Testing the pair occupations of four fermion modes

Let pᵢ = ⟨nᵢ⟩ and pᵢⱼ = ⟨nᵢnⱼ⟩, in percent. Does any state, with any mixture of particle numbers, have these values?
  (a) p₁ = 45, p₂ = 70, p₃ = 75, p₄ = 60, p₁₂ = 20, p₁₃ = 25, p₁₄ = 40, p₂₃ = 45, p₂₄ = 40, p₃₄ = 40
  (b) p₁ = 40, p₂ = 30, p₃ = 50, p₄ = 65, p₁₂ = 15, p₁₃ = 15, p₁₄ = 15, p₂₃ = 10, p₂₄ = 5, p₃₄ = 40
  (c) p₁ = 58, p₂ = 40, p₃ = 40, p₄ = 92, p₁₂ = 32, p₁₃ = 22, p₁₄ = 58, p₂₃ = 14, p₂₄ = 32, p₃₄ = 40
  (d) p₁ = 36, p₂ = 46, p₃ = 52, p₄ = 34, p₁₂ = 10, p₁₃ = 30, p₁₄ = 10, p₂₃ = 30, p₂₄ = 10, p₃₄ = 26

(a) A two-body density matrix must obey the N-representability conditions D, G and Q. Their diagonal parts say that a pair's four outcomes have nonnegative probabilities, pᵢⱼ, pᵢ − pᵢⱼ, pⱼ − pᵢⱼ and 100 − pᵢ − pⱼ + pᵢⱼ:
modes | both | first only | second only | neither
1 2 | 20 | 25 | 50 | 5
1 3 | 25 | 20 | 50 | 5
1 4 | 40 | 5 | 20 | 35
2 3 | 45 | 25 | 30 | 0
2 4 | 40 | 30 | 20 | 10
3 4 | 40 | 35 | 20 | 5
For three modes, the unknown ⟨nᵢnⱼnₖ⟩ cancels between opposite outcomes. All three agree with probability 100 − pᵢ − pⱼ − pₖ + pᵢⱼ + pᵢₖ + pⱼₖ (the T1 condition), and i alone differs with pᵢ − pᵢⱼ − pᵢₖ + pⱼₖ (T2):
modes | agree | each alone differs
1 2 3 | 0 | 45, 30, 25
1 2 4 | 25 | 25, 50, 0
1 3 4 | 25 | 20, 50, 5
2 3 4 | 20 | 25, 30, 25

All pass, and a mixture of occupations has these values: 5% 0010, 5% 0100, 25% 0110, 20% 0111, 5% 1010, 20% 1011, 20% 1101.

(b) For pairs:
modes | both | first only | second only | neither
1 2 | 15 | 25 | 15 | 45
1 3 | 15 | 25 | 35 | 25
1 4 | 15 | 25 | 50 | 10
2 3 | 10 | 20 | 40 | 30
2 4 | 5 | 25 | 60 | 10
3 4 | 40 | 10 | 25 | 25
For triples:
modes | agree | each alone differs
1 2 3 | 20 | 20, 20, 40
1 2 4 | 0 | 15, 25, 60
1 3 4 | 15 | 50, 10, 25
2 3 4 | 10 | 55, 5, 30

All pass, and a mixture of occupations has these values: 20% 0001, 25% 0011, 5% 0101, 10% 0110, 10% 1000, 15% 1011, 15% 1100.

(c) For pairs:
modes | both | first only | second only | neither
1 2 | 32 | 26 | 8 | 34
1 3 | 22 | 36 | 18 | 24
1 4 | 58 | 0 | 34 | 8
2 3 | 14 | 26 | 26 | 34
2 4 | 32 | 8 | 60 | 0
3 4 | 40 | 0 | 52 | 8
For triples:
modes | agree | each alone differs
1 2 3 | 30 | 18, 16, 36
1 2 4 | 32 | 0, 34, 34
1 3 4 | 30 | 18, 36, 16
2 3 4 | 14 | 34, 18, 34

All pass, and a mixture of occupations has these values: 16% 0001, 18% 0011, 8% 0100, 18% 1001, 8% 1011, 18% 1101, 14% 1111.

(d) For pairs:
modes | both | first only | second only | neither
1 2 | 10 | 26 | 36 | 28
1 3 | 30 | 6 | 22 | 42
1 4 | 10 | 26 | 24 | 40
2 3 | 30 | 16 | 22 | 32
2 4 | 10 | 36 | 24 | 30
3 4 | 26 | 26 | 8 | 40
For triples:
modes | agree | each alone differs
1 2 3 | 36 | 26, 36, 2
1 2 4 | 14 | 26, 36, 24
1 3 4 | 44 | 22, 6, 28
2 3 4 | 34 | 32, 6, 28

All pass. But X = n₁ + n₂ − n₃ + n₄ is a whole number, so X(X − 1)/2 ≥ 0. As n² = n, its mean in percent would be
  p₃ + p₁₂ − p₁₃ + p₁₄ − p₂₃ + p₂₄ − p₃₄ = 52 + 10 − 30 + 10 − 30 + 10 − 26 = −4,
so no state has these values.